Two-mode Dicke model of 5 + 10 qubits with a direct dipole coupling

Qubits with Pauli matrices X, Y, Z form groups of N = 5 and 10, and Σₛ sums over group s. They couple to two untruncated modes through q = a + a†, q′ = b + b† and yₛ = ΣₛXᵢ/√Nₛ. In units of a's quantum,
H = a†a + 2.25b†b + 0.75Σ₁Zᵢ + 2Σ₂Zᵢ + 0.4qy₁ + 0.3qy₂ + 0.4q′y₂ + 0.5y₂².
Enclose the ground energy E over all spin sectors, and ⟨q²⟩.

Bounds and percentage ranges are rounded outwards (lower ends down, upper ends up), and product states' energies are rounded up. Gaps and percentage errors come from the printed numbers.

With |A|² = A†A, a†a = |a − a†|²/4 + q²/4 − 1/2, so the commuting coordinates x = (q, q′, y₁, y₂) have the potential xᵀKx/4, with K = [1, 0, 0.8, 0.6; 0, 2.25, 0, 0.8; 0.8, 0, 0, 0; 0.6, 0.8, 0, 2]. The qubits' splittings are Δ = 1.5, 4. If each group were an oscillator (Holstein–Primakoff), the squared frequencies would be the eigenvalues of diag(1, 2.25, 1.5, 4)(K + diag(0, 0, 1.5, 4)), so z⁴ − 32.3125z³ + 210.043125z² − 403.115625z + 132.9021 = 0 and z ≈ 0.413, 2.77, 4.77, 24.4. The unrounded roots estimate E as (Σ√z − 8.75)/2 − 23.75 ≈ −23.4118. A product state with ⟨X⟩ = 0, 0, and each mode in its best Gaussian state, gives E ≤ −23.2500. Ritz's method on 19800 permutation-symmetric states about it gives E ≤ −23.4065, a gain of C ≈ 0.157.

From below, subtract |A|²/4 for one operator A on each mode and each qubit, as if the ground state were a Gaussian in x.
For a: A = (a − a†) + 0.884q − 0.016q′ + 0.347y₁ + 0.107y₂. Its commutator leaves (0.884 − 1)/2 = −0.058.
For b: A = 1.5(b − b†) − 0.024q + 1.482q′ + 0.003y₁ + 0.171y₂. Its commutator leaves (2.223 − 2.25)/2 = −0.0135.
For a qubit of group 1: A = −icY + 1.245(X − y₁/√5) + (0.415q + 0.003q′ + 1.195y₁ − 0.007y₂)/√5. Its own X has the weight 1.245 + (1.195 − 1.245)/5 = 1.235, so c = 1.5/1.235 ≈ 1.2146 makes the commutator supply 0.75Z. In the sum over the group, Σ(X − y/√N)² = N − y² and its cross terms cancel, so the group costs 5(c² + 1.245²)/4 ≤ 3.7816.
For a qubit of group 2: A = −icY + 1.959(X − y₂/√10) + (0.213q + 0.228q′ − 0.012y₁ + 2.407y₂)/√10. Its own X has the weight 1.959 + (2.407 − 1.959)/10 = 2.0038, so c = 4/2.0038 ≈ 1.99621, and the cost is 10(c² + 1.959²)/4 ≤ 19.5564.
Let W's rows be the linear forms in x that end each A. What is left of K is
K + diag(0, 0, 1.245², 1.959²) − WᵀW = [0.000374, −0.000097, −0.000045, −0.00027; −0.000097, 0.001427, 0.000257, −0.000485; −0.000045, 0.000257, 0.001438, −0.000393; −0.00027, −0.000485, −0.000393, 0.003293].
That is positive semidefinite, with the nonzero pivots 3.7e-4, 0.0014, 0.0014, 0.0028, so E ≥ −0.058 − 0.0135 − 3.7816 − 19.5564 = −23.4095.

With more digits, and with parts of W left out:
restriction | lower bound | gap/C | time
no x in the modes' A (adiabatic) | −24.923 | 9.7 | 20 ms
W diagonal | −24.619 | 7.7 | 20 ms
no q or q′ in the qubits' A | −23.621 | 1.4 | 20 ms
no y in the modes' A | −23.466 | 0.38 | 20 ms
no restriction | −23.4077 | 0.0076 | 20 ms
The oscillator estimate is too low by 2.6% to 3.4% of C.

Re-optimized squares give H + 0.05q² ≥ −23.3465 and H − 0.01q² ≥ −23.4213. Subtracting E ≤ −23.4065 and dividing shows 1.2 ≤ ⟨q²⟩ ≤ 1.48 in the ground state, where a's vacuum has 1.

With one thing changed, and C taken afresh in each row:
change | product state's ⟨X⟩ | its energy | oscillator estimate | E | gap/C
mode–qubit couplings × 0.25 | 0, 0 | −23.250000 | −23.306479 | [−23.303180, −23.303101] | 0.0015
× 0.5 | 0, 0 | −23.25000 | −23.32500 | [−23.32180, −23.32167] | 0.0018
× 0.75 | 0, 0 | −23.25000 | −23.35826 | [−23.35503, −23.35471] | 0.0031
× 1.5 | 0.478, 0.084 | −23.281 | unstable | [−23.667, −23.632] | 0.10
× 2 | 0.91, 0.353 | −24.840 | unstable | [−25.231, −25.034] | 1.0
each N × 4 | 0, 0 | −94.50000 | −94.66178 | [−94.66076, −94.66043] | 0.0021
each N × 20 | 0, 0 | −474.500000 | −474.661784 | [−474.661582, −474.661511] | 4.4e-4